Driven two-mode Jaynes–Cummings model with a Stark term and a Kerr term: which of two sectors lies lower

A doublet (σz = ±1, σ₊ = σ₋† = |↑⟩⟨↓|) couples to untruncated oscillators a and b. In units of a's quantum,
H = a†a + b†b + 2.5σz + 0.5σz a†a + 0.5a†²a² + 0.4(abσ₊ + a†b†σ₋) + 0.25(σ₊ + σ₋).
E₁ is the lowest energy among the states that H connects to |0,0,↓⟩ (no quanta in a, none in b), and E₂ the same for |0,1,↓⟩. Enclose E₂ − E₁.

Bounds are rounded outwards (lower ones down, upper ones up), and pivots are rounded down. Gaps come from the printed numbers.

First sector. abσ₊ annihilates |0,0,↓⟩, and σ₊ and a†b†σ₋ alternately generate |0,0,↓⟩, |0,0,↑⟩, |1,1,↓⟩, |1,1,↑⟩, |2,2,↓⟩, …. In this chain d(n) = ⟨n|H|n⟩ and β(n) = ⟨n−1|H|n⟩², counting sites from 0.
|j,j,↓⟩: d(2j) = j + j − 2.5 − 0.5j + 0.5j(j−1) = 0.5j² + j − 2.5, β(2j) = 0.16j².
|j,j,↑⟩: d(2j+1) = j + j + 2.5 + 0.5j + 0.5j(j−1) = 0.5j² + 2j + 2.5, β(2j+1) = 0.0625.
Thus d = −2.5, 2.5, −1, 5, 1.5, 8.5, 5, 13, … and β = 0, 0.0625, 0.16, 0.0625, 0.64, 0.0625, 1.44, 0.0625, ….

Second sector. abσ₊ annihilates |0,1,↓⟩, and σ₊ and a†b†σ₋ alternately generate |0,1,↓⟩, |0,1,↑⟩, |1,2,↓⟩, |1,2,↑⟩, |2,3,↓⟩, ….
|j,j+1,↓⟩: d(2j) = j + (j+1) − 2.5 − 0.5j + 0.5j(j−1) = 0.5j² + j − 1.5, β(2j) = 0.16j(j+1).
|j,j+1,↑⟩: d(2j+1) = j + (j+1) + 2.5 + 0.5j + 0.5j(j−1) = 0.5j² + 2j + 3.5, β(2j+1) = 0.0625.
Thus d = −1.5, 3.5, 0, 6, 2.5, 9.5, 6, 14, … and β = 0, 0.0625, 0.32, 0.0625, 0.96, 0.0625, 1.92, 0.0625, ….

In the first sector, ψ = (20, −1) has Σψ² = 401 and Σdψ² = −1000 + 2.5 = −997.5, and the links subtract 2(20√0.0625) ≥ 10, so ⟨H⟩ ≤ (−997.5 − 10)/401 ≤ −2.512. For any weight q > 0, a link can lower the energy by at most qψ(n)² + (β/q)ψ(n−1)², by a completed square. So H ≥ diag R, with R(n) = d(n) − q(n) − β(n+1)/q(n+1) and q(0) = 0. In the second sector, q(2j) = 0.625(j+1) and q(2j+1) = 0.625 give, for n ≥ 1,
R(2j) = 0.5j² + j − 1.5 − 0.625(j+1) − 0.1 = 0.5j² + 0.375j − 2.225,
R(2j+1) = 0.5j² + 2j + 3.5 − 0.625 − 0.256(j+1) = 0.5j² + 1.744j + 2.619.
Beyond site 3, R(n) ≥ R(4) = 0.525 ≥ x = −1.515, so there the pivots of H − x, eliminated inwards by p(n) = d(n) − x − β(n+1)/p(n+1), are at least q(n). From q(4) = 1.875, rounding down:
p(3): 7.515 − 0.96/1.875 → 7.003
p(2): 1.515 − 0.0625/7.003 → 1.506
p(1): 5.015 − 0.32/1.506 → 4.802
p(0): 0.015 − 0.0625/4.802 → 0.001
All are positive, so E₂ ≥ −1.515 > −2.512 ≥ E₁.

Conversely, for E₂, ψ = (20, −1) has Σψ² = 401 and Σdψ² = −600 + 3.5 = −596.5, and the links subtract 2(20√0.0625) ≥ 10, so ⟨H⟩ ≤ (−596.5 − 10)/401 ≤ −1.512. For E₁, q(2j) = 1.25j and q(2j+1) = 1.25 give
R(2j) = 0.5j² + j − 2.5 − 1.25j − 0.05 = 0.5j² − 0.25j − 2.55,
R(2j+1) = 0.5j² + 2j + 2.5 − 1.25 − 0.128(j+1) = 0.5j² + 1.872j + 1.122.
Beyond site 3, R(n) ≥ R(4) = −1.05 ≥ x = −2.514, and from q(4) = 2.5:
p(3): 7.514 − 0.64/2.5 → 7.258
p(2): 1.514 − 0.0625/7.258 → 1.505
p(1): 5.014 − 0.16/1.505 → 4.907
p(0): 0.014 − 0.0625/4.907 → 0.001
Hence 0.997 ≤ E₂ − E₁ ≤ −1.512 + 2.514 = 1.002.

With more digits, and the two gaps' sum relative to the splitting of about 1.00:
last site kept | E₁ | E₂ | both gaps/splitting | decided | time
1 | [−2.51280, −2.51246] | [−1.51314, −1.51246] | 0.0010 | yes | 5 ms
2 | [−2.5127464, −2.5127369] | [−1.513058, −1.513016] | 5.2e-5 | yes | 6 ms
3 | [−2.512738557, −2.512738502] | [−1.51302011, −1.51301987] | 3.0e-7 | yes | 6 ms
So 0.99971839 ≤ E₂ − E₁ ≤ 0.99971869 from the last row, against 1 without the coupling. The last row's upper states have ⟨a†a⟩ ≈ 1.83e-4, ⟨b†b⟩ ≈ 1.83e-4 and ⟨σz⟩ ≈ −0.995, against ⟨a†a⟩ ≈ 3.83e-4, ⟨b†b⟩ ≈ 1.00 and ⟨σz⟩ ≈ −0.995 (uncertified).

With the couplings scaled by λ:
λ | E₂ − E₁
0.25 | [0.9999, 1.0000]
0.5 | [0.9999, 1.0000]
0.75 | [0.9999, 1.0000]
1 | [0.9997, 0.9998]
1.25 | [0.9992, 0.9993]
1.5 | [0.9984, 0.9985]
2 | [0.9946, 0.9947]